Casimir inequalities for the spin-½ Heisenberg diamond chain with bonds between its nodes

Each cell n ∈ ℤ has spins aₙ, bₙ and cₙ of length ½ (ħ = 1), and

H = Σₙ [−4 (aₙ·bₙ + aₙ·cₙ + bₙ·aₙ₊₁ + cₙ·aₙ₊₁) + bₙ·cₙ + 8 aₙ·aₙ₊₁].

Bound the ground-state energy per cell, e, in exact rationals by adding angular momenta.

Bounds and percentage ranges are rounded outwards (lower ends down, upper ends up), but a fraction's decimal after ≈ is rounded to the nearest. The gap and percentages come from the printed bounds.

Averaged over n, let x = ⟨aₙ·bₙ + aₙ·cₙ + bₙ·aₙ₊₁ + cₙ·aₙ₊₁⟩/4, y = ⟨bₙ·cₙ⟩ and z = ⟨aₙ·aₙ₊₁⟩, so that e = −16x + y + 8z. A block here is two groups of spins, with one coupling inside each and one between them. The pairs in a group of total length A add up to [A(A + 1) − Σs(s + 1)]/2, and groups of lengths A ≥ B have a scalar product in [−B(A + 1), AB]. A block's lowest level, averaged over its images under the lattice's symmetries, is a linear inequality on the means, and a linear program combines these.

Single bonds give x ≤ 1/4, y ≥ −3/4 and z ≥ −3/4, so e ≥ −4 − 3/4 − 6 = −43/4 = −10.75.

Blocks of three spins:
- With b₁ + c₁ of length 0 or 1, −2 a₁·(b₁ + c₁) + b₁·c₁ is at least 0 − 3/4 = −3/4 or −1 + 1/4 = −3/4, so −4x + y ≥ −3/4 (the last optimum had −7/4).
- With a₁ + a₂ of length 0 or 1, −2 b₁·(a₁ + a₂) + a₁·a₂ is at least 0 − 3/4 = −3/4 or −1 + 1/4 = −3/4, so −4x + z ≥ −3/4 (was −7/4).
- a₂·(a₁ + a₃) ≥ −½×(1 + 1), so z ≥ −1/2 (was −3/4).
Then e = (−4x + y) + 3(−4x + z) + 5z ≥ −3/4 − 9/4 − 5/2 = −11/2 = −5.5. An optimal point is x = 1/16, y = −1/2, z = −1/2. Such blocks of four, five or six gain nothing in x, y and z alone.

Bring in the uncoupled p = ⟨aₙ·bₙ₊₁ + aₙ·cₙ₊₁ + bₙ·aₙ₊₂ + cₙ·aₙ₊₂⟩/4 and q = ⟨aₙ·aₙ₊₂⟩, which must cancel in the end:
- With a₁ + a₂ + a₃ and b₁ + c₁ of lengths (½, 0), (½, 1), (3/2, 0) or (3/2, 1), −6 (b₁ + c₁)·(a₁ + a₂ + a₃) + 4 (a₁·a₂ + a₁·a₃ + a₂·a₃) + 3 b₁·c₁ is at least 0 − 3 − 9/4 = −21/4, −3 − 3 + 3/4 = −21/4, 0 + 3 − 9/4 = 3/4 or −9 + 3 + 3/4 = −21/4, so −24x + 3y + 8z − 12p + 4q ≥ −21/4.
- With b₁ + c₁ + a₃ of length ½ or 3/2, −3 a₁·(b₁ + c₁ + a₃) + b₁·c₁ + b₁·a₃ + c₁·a₃ is at least −3/4 − 3/4 = −3/2 or −9/4 + 3/4 = −3/2, so −6x + y + 2p − 3q ≥ −3/2.
- (a₁ + a₂ + a₃)² ≥ 3/4 (spin ½ or more) puts its three pairs' sum at or above (3/4 − 3×3/4)/2, so 2z + q ≥ −3/4.
Then e = (1/9)(−24x + 3y + 8z − 12p + 4q) + (2/3)(−6x + y + 2p − 3q) + (7/3)(−4x + z) + (5/3)z + (14/9)(2z + q) ≥ −7/12 − 1 − 7/4 − 5/6 − 7/6 = −16/3 ≈ −5.3333. An optimal point is x = 1/16, y = −1/3, z = −1/2, p = −1/48, q = 1/4.

All two-group blocks of up to six among seven consecutive spins (ordered a₁, b₁, c₁, a₂, …), with 9 unknowns, stay at −16/3. The uncoupled p and q were picked with hindsight, by trying subsets of the means in this program's certificate.

From above, take products of blocks in which two groups at full length are coupled to their least total spin. The projection theorem gives the moments, and a bond between blocks has their product. Periods of 1, 2 and 3 cells were searched.
- Single spins, repeated every two cells: point a₁, b₁, b₂ up and c₁, a₂, c₂ down. Then x = (4×1/4 − 4×1/4)/8 = 0, y = −1/4 and z = −1/4, so e ≤ −9/4 = −2.25.
- Pairs, repeated every two cells: couple a₁ with a₂ to a singlet, so that ⟨a₁·a₂⟩ = −3/4; likewise b₁ with c₁; likewise b₂ with c₂. Then x = 0, y = −3/4 and z = (−3/4 + 0)/2 = −3/8, so e ≤ −15/4 = −3.75.
- Up to four spins: nothing lower was found.

Numerically, locally translation-invariant density matrices on 11 spins certify e ≥ −4.75001 (0.8 s for the best cluster tried), and a matrix-product state of bond dimension 32 certifies e ≤ −4.294 (1 s). The gap between the rational bounds −16/3 and −15/4 is 1.58, about 37% of |e| ≈ 4.294. By the numerical bounds, the rational lower bound's own error is 36 to 66% of that gap.

The matrix-product state has x = 0.000, y = −0.750, z = −0.443, p = 0.000 and q = 0.182 (uncertified). Its excess over −16/3, which includes its own error, is the sum of each inequality's slack times its multiplier:

inequality | slack | multiplier | product
−24x + 3y + 8z − 12p + 4q ≥ −21/4 | 0.184 | 1/9 | 0.020
−6x + y + 2p − 3q ≥ −3/2 | 0.204 | 2/3 | 0.136
−4x + z ≥ −3/4 | 0.307 | 7/3 | 0.716
z ≥ −1/2 | 0.057 | 5/3 | 0.095
2z + q ≥ −3/4 | 0.046 | 14/9 | 0.072

These products, from the rounded means, add up to 1.039.

With coupling J on the z bonds, e = −16x + y + Jz. Leaving out the uncoupled pairs, the inequalities above give:

J | optimal x, y, z | e ≥
0 to 3 | 1/4, 1/4, 1/4 | −15/4 + (1/4)J
3 to 16 | 1/16, −1/2, −1/2 | −3/2 − (1/2)J